The Neumann gap of a polyomino of 23 squares

· · A B · · ·
C D E · · · ·
· · F · · · ·
G · H I · J K
L M N O P Q R
S · · · T U V
· · · · · W ·

With ∂ψ/∂n = 0 on the boundary of these 23 unit squares, the continuum −∇² has λ₁ = 0. Bound λ₂. Refine the bounds with high-order elements.

Bounds are rounded outwards (lower ones down, upper ones up). Widths come from the printed bounds.

Let m be the mean of ψ on a square. Over adjacent pairs, Σ(m − m′)² ≤ ∫|∇ψ|², and the variance within the squares is at most ∫|∇ψ|²/π². Adding the variances between and within them gives 1/λ₂ ≤ 1/a + 1/π², where a is the gap of the squares' graph Laplacian.

Dropping HN, KR, TU and UV leaves a tree. Join every pair of squares by its path. By Cauchy–Schwarz, 23/a is at most the largest total length of the paths through one link.

link | smaller side | sizes | each side's summed distances to it | total length
IO | ABCDEFHI | 8, 15 | 24, 40 | 8×15 + 15×24 + 8×40 = 800
OP | JKPQRTUVW | 9, 14 | 17, 46 | 9×14 + 14×17 + 9×46 = 778
HI | ABCDEFH | 7, 16 | 17, 55 | 7×16 + 16×17 + 7×55 = 769
FH | ABCDEF | 6, 17 | 11, 71 | 6×17 + 17×11 + 6×71 = 715
PQ | JKQRUVW | 7, 16 | 9, 61 | 7×16 + 16×9 + 7×61 = 683
EF | ABCDE | 5, 18 | 6, 88 | 5×18 + 18×6 + 5×88 = 638
NO | GLMNS | 5, 18 | 9, 58 | 5×18 + 18×9 + 5×58 = 542
MN | GLMS | 4, 19 | 5, 76 | 4×19 + 19×5 + 4×76 = 475
LM | GLS | 3, 20 | 2, 95 | 3×20 + 20×2 + 3×95 = 385
AE | AB | 2, 21 | 1, 109 | 2×21 + 21×1 + 2×109 = 281
DE | CD | 2, 21 | 1, 109 | 2×21 + 21×1 + 2×109 = 281
JQ | JK | 2, 21 | 1, 83 | 2×21 + 21×1 + 2×83 = 229
QR | RV | 2, 21 | 1, 83 | 2×21 + 21×1 + 2×83 = 229
QU | UW | 2, 21 | 1, 83 | 2×21 + 21×1 + 2×83 = 229
AB | B | 1, 22 | 0, 130 | 22 + 130 = 152
CD | C | 1, 22 | 0, 130 | 22 + 130 = 152
GL | G | 1, 22 | 0, 116 | 22 + 116 = 138
LS | S | 1, 22 | 0, 116 | 22 + 116 = 138
JK | K | 1, 22 | 0, 104 | 22 + 104 = 126
RV | V | 1, 22 | 0, 104 | 22 + 104 = 126
UW | W | 1, 22 | 0, 104 | 22 + 104 = 126
PT | T | 1, 22 | 0, 76 | 22 + 76 = 98

So a ≥ 23/800 and λ₂ ≥ 0.0286. The full Laplacian has the diagonal (2, 1, 1, 2, 3, 2, 1, 3, 2, 2, 2, 3, 2, 3, 3, 3, 4, 3, 1, 2, 4, 2, 1). With 0.0588 taken off it, the pivots are 1.94, 0.426, 0.941, 0.879, 0.665, 0.438, 0.941, 0.657, 0.420, 1.94, 1.43, 1.88, 1.41, −4.80, 5.01, 2.74, 2.88, 1.60, 0.209, 1.51, 2.53, 0.550, 0.0013. Only N's is negative, so a > 0.0588 and λ₂ ≥ 0.0584. From above, try a bilinear ψ with these corner values:

  ·   ·  22  23  23   ·   ·   ·
 22  21  21  21  23   ·   ·   ·
 22  22  17  15   ·   ·   ·   ·
  4   4   8   6   1 −17 −17 −17
  4   4   3   1  −4 −14 −17 −17
  4   4   2  −1  −9 −13 −16 −17
  4   4   ·   · −13 −15 −16 −17
  ·   ·   ·   ·   · −16 −16   ·

Summed from A to W, ∫|∇ψ|² = (16 + 16 + 4 + 76 + 160 + 510 + 0 + 174 + 300 + 36 + 0 + 0 + 16 + 52 + 336 + 354 + 60 + 4 + 0 + 112 + 34 + 6 + 4)/6 = 1135/3, ∫ψ² = (17038 + 18232 + 17032 + 14794 + 12400 + 5016 + 576 + 816 + 186 + 9522 + 10404 + 576 + 388 + 82 + 546 + 3768 + 8130 + 10102 + 576 + 5680 + 8116 + 9804 + 8932)/36 = 40679/9 and ∫ψ = 1/4. Without its mean, ψ gives λ₂ ≤ 0.0838. On triangles of diameter h, Crouzeix–Raviart elements with Liu's correction, and conforming linear ones, give these lower and upper bounds:

h | edges | lower | upper | width/upper | time
1 | 158 | 0.0650 | 0.0840 | 23% | 10 ms
1/2 | 592 | 0.0695 | 0.0771 | 9.9% | 30 ms
1/4 | 2288 | 0.0715 | 0.0746 | 4.2% | 60 ms
1/8 | 8992 | 0.0724 | 0.0736 | 1.6% | 0.5 s (also bounding λ₃ to λ₆)

The finest mesh also proves λ₃ ≥ ρ = 0.117. For a normalized trial state u of energy Λ < ρ and a field σ with div σ = −Λu and σ·n = 0 on the walls, let η² = ∫|σ − ∇u|². Lehmann–Goerisch gives 1/λ₂ ≤ 1/Λ + ρη²/(Λ²(ρ − Λ)).

degree | triangles | η² | lower | upper Λ | width/upper | time
2 | 92 | 0.0024 | 0.0686 | 0.0747 | 8.2% | 30 ms
3 | 380, graded | 3.04×10⁻⁵ | 0.072937 | 0.0730181 | 0.11% | 70 ms
4 | 668, graded | 8.4×10⁻⁷ | 0.0729944 | 0.0729967 | 0.0032% | 0.2 s